One electron in Si₂H₂²⁹⁺, with neighbouring nuclei 0.5 bohr apart

Nuclei of charges 14, 14, 1 and 1 are fixed in order round a rectangle whose first side is 0.5 bohr and whose second is 4/3 as long. In atomic units and in the continuum, an electron has h = −∇²/2 − Σ Zₖ/rₖ. Bound its lowest level E.

Final and intermediate bounds are rounded outwards (lower ones down, upper ones up), with their coefficients rounded in the safe direction and distances between nuclei down. Gaps come from the printed bounds.

1. The united atom. With kinetic shares 7/15, 7/15, 1/30, 1/30, h is an average of atoms of charge 30, so E ≥ −30²/2 = −450.

2. A ball around each nucleus. For any vector field F, −∇² ≥ div F − F². Take F outward, of size Z(1 − x²) with x = r/a, in disjoint balls of radius a, and zero outside. In a ball that leaves the potential −W, with W ≤ Z²(1 − x²)²/2 + 2Zx/a + Σ Zₖ/(dₖ − ax), summed over the other nuclei at distances dₖ. That sum is convex, so it lies below its chord. The resulting quartic is convex for x ≥ 0.6, and below that x² − x⁴/2 ≥ 0.82x². Outside the balls the attraction is harmonic, so it peaks on a surface, where it's below W. Hence E ≥ −max W.
Nuclei 1 and 2, a = 0.25: the chord runs from 14/0.5 + 1/0.6666 + 1/0.8333 ≤ 30.71 to 14/0.25 + 1/0.4166 + 1/0.5833 ≤ 60.12, so
W ≤ 128.71 + 141.5x − 196x² + 98x⁴ ≤ max(128.71 + 141.5²/(4·160.72), 172.21) ≤ 172.3.
Nuclei 3 and 4, a = 0.25: the chord runs from 1/0.5 + 14/0.6666 + 14/0.8333 ≤ 39.81 to 1/0.25 + 14/0.4166 + 14/0.5833 ≤ 61.61, so
W ≤ 40.31 + 29.8x − x² + x⁴/2 ≤ max(40.31 + 0.6·29.8 − 0.36·0.82, 69.61) ≤ 69.7.
So E ≥ −172.3.

3. A trial state. Put e^(−s) at nucleus 1, with s = 14r. Its kinetic energy is (1/2)·14², and its potential is 14·v(s), with v = 1/s − (1/s + 1)e^(−2s).
Charge 14 at the centre: v = 1.
Charge 14 at distance 0.5: s = 7 and v ≥ 0.14285.
Charge 1 at distance 0.5·4/3: s ≤ 9.3334 and v ≥ 0.10714.
Charge 1 at distance 0.5·5/3: s ≤ 11.667 and v ≥ 0.085711.
So E ≤ (1/2)·14² − 14·(14 + 14·0.14285 + 0.10714 + 0.085711) ≤ −128.6.

Result: −172.3 ≤ E ≤ −128.6. Relative to the trial state's total binding, 128.6, the gaps are 250% (united atom) and 34.0% (balls). The nuclei repel by 197/0.5 + 28/(0.5·4/3) + 28/(0.5·5/3) = 469.6, so the total is at least 297.3, above the −98 of separated nuclei.

Second case. Nuclei of charges 14, 14, 1 and 1 are fixed in order round a rectangle whose first side is 0.8 bohr and whose second is 4/3 as long.

1. The united atom. As in the last case.

2. A ball around each nucleus.
Nuclei 1 and 2, a = 0.4: the chord runs from 14/0.8 + 1/1.066 + 1/1.333 ≤ 19.19 to 14/0.4 + 1/0.666 + 1/0.933 ≤ 37.58, so
W ≤ 117.19 + 88.39x − 196x² + 98x⁴ ≤ max(117.19 + 88.39²/(4·160.72), 107.58) ≤ 129.4.
Nuclei 3 and 4, a = 0.4: the chord runs from 1/0.8 + 14/1.066 + 14/1.333 ≤ 24.89 to 1/0.4 + 14/0.666 + 14/0.933 ≤ 38.53, so
W ≤ 25.39 + 18.64x − x² + x⁴/2 ≤ max(25.39 + 0.6·18.64 − 0.36·0.82, 43.53) ≤ 43.6.
So E ≥ −129.4.

3. A trial state. Put e^(−s) at nucleus 1, with s = 14r. Its kinetic energy is (1/2)·14², and its potential is 14·v(s), with v = 1/s − (1/s + 1)e^(−2s).
Charge 14 at the centre: v = 1.
Charge 14 at distance 0.8: s = 11.2 and v ≥ 0.089285.
Charge 1 at distance 0.8·4/3: s ≤ 14.934 and v ≥ 0.066961.
Charge 1 at distance 0.8·5/3: s ≤ 18.667 and v ≥ 0.053570.
So E ≤ (1/2)·14² − 14·(14 + 14·0.089285 + 0.066961 + 0.053570) ≤ −117.1.

Result: −129.4 ≤ E ≤ −117.1. Relative to the trial state's total binding, 117.1, the gaps are 284% (united atom) and 10.5% (balls). The nuclei repel by 197/0.8 + 28/(0.8·4/3) + 28/(0.8·5/3) = 293.5, so the total is at least 164.1, above the −98 of separated nuclei.

Third case. Nuclei of charges 14, 14, 1 and 1 are fixed in order round a rectangle whose first side is 1.65 bohr and whose second is 4/3 as long.

1. The united atom. As in the last case.

2. A ball around each nucleus.
Nuclei 1 and 2, a = 0.825: the chord runs from 14/1.65 + 1/2.2 + 1/2.75 ≤ 9.304 to 14/0.825 + 1/1.375 + 1/1.925 ≤ 18.22, so
W ≤ 107.304 + 42.86x − 196x² + 98x⁴ ≤ max(107.304 + 42.86²/(4·160.72), 52.164) ≤ 110.2.
Nuclei 3 and 4, a = 0.825: the chord runs from 1/1.65 + 14/2.2 + 14/2.75 ≤ 12.07 to 1/0.825 + 14/1.375 + 14/1.925 ≤ 18.67, so
W ≤ 12.57 + 9.025x − x² + x⁴/2 ≤ max(12.57 + 0.6·9.025 − 0.36·0.82, 21.095) ≤ 21.1.
So E ≥ −110.2.

3. A trial state. Put e^(−s) at nucleus 1, with s = 14r. Its kinetic energy is (1/2)·14², and its potential is 14·v(s), with v = 1/s − (1/s + 1)e^(−2s).
Charge 14 at the centre: v = 1.
Charge 14 at distance 1.65: s = 23.1 and v ≥ 0.043290.
Charge 1 at distance 2.2: s = 30.8 and v ≥ 0.032467.
Charge 1 at distance 2.75: s = 38.5 and v ≥ 0.025974.
So E ≤ (1/2)·14² − 14·(14 + 14·0.043290 + 0.032467 + 0.025974) ≤ −107.3.

Result: −110.2 ≤ E ≤ −107.3. Relative to the trial state's total binding, 107.3, the gaps are 319% (united atom) and 2.7% (balls). The nuclei repel by 197/1.65 + 28/2.2 + 28/2.75 ≥ 142.3, so the total is at least 32.1, above the −98 of separated nuclei.